Weighted clusters for the spin-1/2 J–Q model on a bond-depleted simple cubic lattice, J = (1, 1, 1), Q = 2

Spins 1/2 sit on an infinite simple cubic lattice with 1/3 of its bonds removed. Its 3D cell has four sites (A1, A2, B, C), and C(−1,0,0) is C shifted by (−1,0,0) cells. Each cell's eight bonds form three symmetry classes:
class 1, J₁ = 1: B–C, B–C(−1,0,0) (making chains)
class 2, J₂ = 1: A1–A2, A1–A2(−1,0,0), A1–A2(0,−1,0), A1–A2(−1,−1,0) (making sheets)
class 3, J₃ = 1: A1–B, A2–B(0,0,−1) (making three-site paths)
H = Σ J Sᵢ·Sⱼ − Q Σ R counts each bond once, with Q = 2 and ħ = 1. Each cell has a term R on the rings A1–A2(−1,0,0)–A1(0,1,0)–A2 and A1–A2(0,−1,0)–A1(1,0,0)–A2. On a ring 1–2–3–4, R = Π₁₂Π₃₄ + Π₁₄Π₂₃, with the singlet projector Πᵢⱼ = 1/4 − Sᵢ·Sⱼ. Bound the ground-state energy per site, e.

Bounds are rounded outwards (lower ones down, upper ones up). Unless stated otherwise, gaps and percentages come from the printed numbers.

Let c₁, c₂, c₃ be the means of ⟨S·S⟩ over each class and r that of ⟨R⟩ over the rings. Then e = 0.5 c₁ + c₂ + 0.5 c₃ − r. One bond has S·S = −3/4, 1/4 at total spin 0, 1, with levels −0.75, 0.25. R lies between 0 and 3/2. Term by term, e ≥ −2 × 0.75 − (1/2) × 3 = −3.0000.

Any state bounds e from above. These repeat a unit along the given cell vectors, perhaps with commuting or disjoint gates on top, so that interval arithmetic can evaluate them on the infinite lattice.
optimized unit | repeated by | e ≤
eight unentangled spins | (1,1,2) (1,0,0) (0,1,0) | −1 + 10⁻⁶
one 16-site cluster | (1,1,2) (1,1,0) (1,−1,0) | −1.2482
one 16-site cluster joined by four 4-site gates | (1,1,2) (1,1,0) (1,−1,0) | −1.3692

For Anderson's cluster bound, spread one cell's total couplings, 2 for c₁, 4 for c₂, 2 for c₃ and −4 for r, over the matching terms in a cluster, to make an operator W. Averaged over its symmetry copies, ⟨W⟩ = 4e in the ground state, so e ≥ λ/4 for its lowest eigenvalue λ. The weights can be tuned, and other terms added with weights that cancel over equivalent places, since neither changes that average. These are five of 35 clusters tried with tuned weights, each the best trade-off of bound and simplicity in its size range, except IV, picked as a weaker contrast:
I, a class-3 bond with six of its seven neighbours and one further site: A1, B, A2, A2(−1,0,0), A1(0,1,0), A2(0,−1,0), A2(−1,−1,0), C, C(−1,0,0)
II, A1 with its five neighbours and five further sites: A1, B, A2(0,−1,0), A2(−1,−1,0), A1(0,−1,0), A2, A2(−1,0,0), A1(1,0,0), A1(−1,0,0), C, C(−1,0,0)
III, a class-3 bond with six of its seven neighbours and five further sites: A1, B, A2(0,−1,0), A2(−1,−1,0), A1(0,−1,0), A2, A2(−1,0,0), C, C(−1,0,0), A1(1,0,0), A1(−1,0,0), B(1,0,0), B(−1,0,0)
IV, B with its four neighbours and eight further sites: B, A1, A2(0,0,1), C, C(−1,0,0), B(1,0,0), B(−1,0,0), A1(0,0,1), A2(0,−1,0), A1(1,0,1), A2(−1,−1,0), A1(0,−1,0), A2(0,−1,1)
V, B with its four neighbours and eleven further sites: B, A1, A2(0,0,1), A1(0,0,1), A2(0,−1,0), A1(1,0,1), A2(−1,−1,0), A1(0,−1,0), A2(0,−1,1), B(0,−1,0), C, C(−1,0,0), A2, A2(−1,0,0), A1(0,1,1), A1(1,1,1)

The table has certified lower bounds on e, with the number of free weights in brackets. The gap is from a row's best bound to the best trial state's energy, relative to 1.2442, that state's depth below the infinite-temperature energy −0.125.
cluster | sites | bonds by class | equal weights | tuned weights | added pair terms | added four-site terms | gap | seconds
I | 9 | 2+6+1 | −2.1261 | −1.6493 (2) | −1.6476 (4) | none free | 22% | 0.1
II | 11 | 2+10+1 | −1.8531 | −1.5881 (5) | −1.5644 (11) | −1.5569 (31) | 15% | 0.9
III | 13 | 4+10+3 | −1.8403 | −1.5631 (7) | −1.5384 (16) | not run | 14% | 2
IV | 13 | 4+8+2 | −2.2663 | −2.2491 (2) | −2.2465 (4) | not run | 71% | 0.8
V | 16 | 2+12+4 | −2.1110 | −1.6385 (3) | −1.6340 (10) | not run | 21% | 27
On III, tuned weights close 59% of the gap from −1.8403 and added pair terms 5.2%. The 11 sites of II beat the 13 of IV by 0.6896.

Number the sites of III from 1 to 13. Each row's terms share its weight evenly.
for | terms | equal weight | mean in a ground state of that W | tuned weight
c₁ | 2–8, 2–9 | 1 | −0.393 | 1.48
c₁ | 8–12, 9–13 | 1 | −0.550 | 0.52
c₂ | 1–3, 1–4 | 0.8 | −0.449 | 3.61
c₂ | 1–6, 1–7 | 0.8 | −0.182 | 5.59
c₂ | 3–5, 4–5 | 0.8 | −0.479 | −1.65
c₂ | 3–10, 4–11 | 0.8 | −0.210 | −1.73
c₂ | 6–10, 7–11 | 0.8 | −0.661 | −1.82
c₃ | 1–2 | 2/3 | −0.079 | 2.02
c₃ | 10–12, 11–13 | 4/3 | −0.177 | −0.02
r | 5–4–1–3 | −4/3 | 1.340 | −1.2
r | 1–3–10–6, 11–4–1–7 | −8/3 | 1.034 | −2.8
Equal weights let c₂ be −0.661 on 6–10 but −0.182 on the equivalent 1–6. Tuning gives these two terms the weights −0.91 and 2.8, and both means become −0.354 in a mixture of the tuned W's lowest states. For total Sᶻ = 1/2, 3/2, 5/2, 7/2, 9/2, W's lowest levels are −6.2530, −6.2498, −6.2422, −6.0003, −5.5906, and no other sector goes below the least of them. With these rounded weights, interval Cholesky factorization proves W ≥ −6.2531, so e ≥ −1.5633. The table's −1.5631 comes from a separate certificate, with the weights tuned to seven decimals.

That optimum still tells apart operators that the lattice makes equivalent. Added terms equalize the sets (a), (b) and (c) in turn, each the best of up to four tried, using four of the nine further free weights.
set | added terms | mean just before its turn | weight
(a) | S·S on 1–10, 1–11 | 0.184 | −1.89
(a) | S·S on 3–4 | 0.215 | 0.8
(a) | S·S on 6–7 | 0.225 | 1.09
(b) | S·S on 1–5 | 0.187 | −0.94
(b) | S·S on 3–6, 4–7 | 0.234 | 0.94
(c) | S·S on 1–12, 1–13 | −0.127 | 0.33
(c) | S·S on 2–10, 2–11 | −0.197 | −0.33
The eleven earlier weights are now 1.45, 0.55, 3.9, 6.32, −2.22, −1.98, −2.02, 2.03, −0.03, −1.41, −2.59. With this rounding, W ≥ −6.1655, so e ≥ −1.5414, a gain of 0.0219. With unrounded weights, the three steps bring 62%, 25% and 13% of the gain. The table's −1.5384 comes from a separate certificate, with all 16 free weights tuned to seven decimals.

The best lower bound is the table's entry for III with added pair terms, whose certificate isn't printed. So −1.5384 ≤ e ≤ −1.3692, which is 0.3692 to 0.5384 below the unentangled state's −1. Diagonalizing 20 sites with periods (1,2,0) (1,0,1) (1,−1,−1) gives an uncertified −1.4255.
uncertified mean | optimum of cluster III | best trial state | difference × coefficient in e
c₁ | −0.4404 | −0.4115 | 0.0145
c₂ | −0.3467 | −0.3236 | 0.0231
c₃ | −0.1773 | −0.1748 | 0.0013
r | 0.8828 | 0.7525 | 0.1303
The last column adds up to 0.1692, which is cluster III's gap.

Retuning cluster III, without added terms, at other values of Q gives these bounds, beside its uncertified means:
Q | e ≥ | c₁ | c₂ | c₃ | r
0.5 | −0.9130 | −0.42 | −0.35 | −0.30 | 0.81
1 | −1.1225 | −0.43 | −0.35 | −0.25 | 0.86
1.5 | −1.3406 | −0.44 | −0.35 | −0.21 | 0.88
2.5 | −1.7882 | −0.44 | −0.35 | −0.17 | 0.90
3 | −2.0150 | −0.44 | −0.35 | −0.16 | 0.91
4 | −2.4713 | −0.45 | −0.35 | −0.14 | 0.92
Used as a trial state at another Q, the original ground state has energy e + (−0.5 r)(Q − 2), which can't be below that row's bound. Since e ≤ −1.3692, Q = 4 gives r ≤ (−2.4713 + 1.3692)/(−1) ≤ 1.103 and Q = 0.5 gives r ≥ (−0.9130 + 1.3692)/0.75 ≥ 0.608.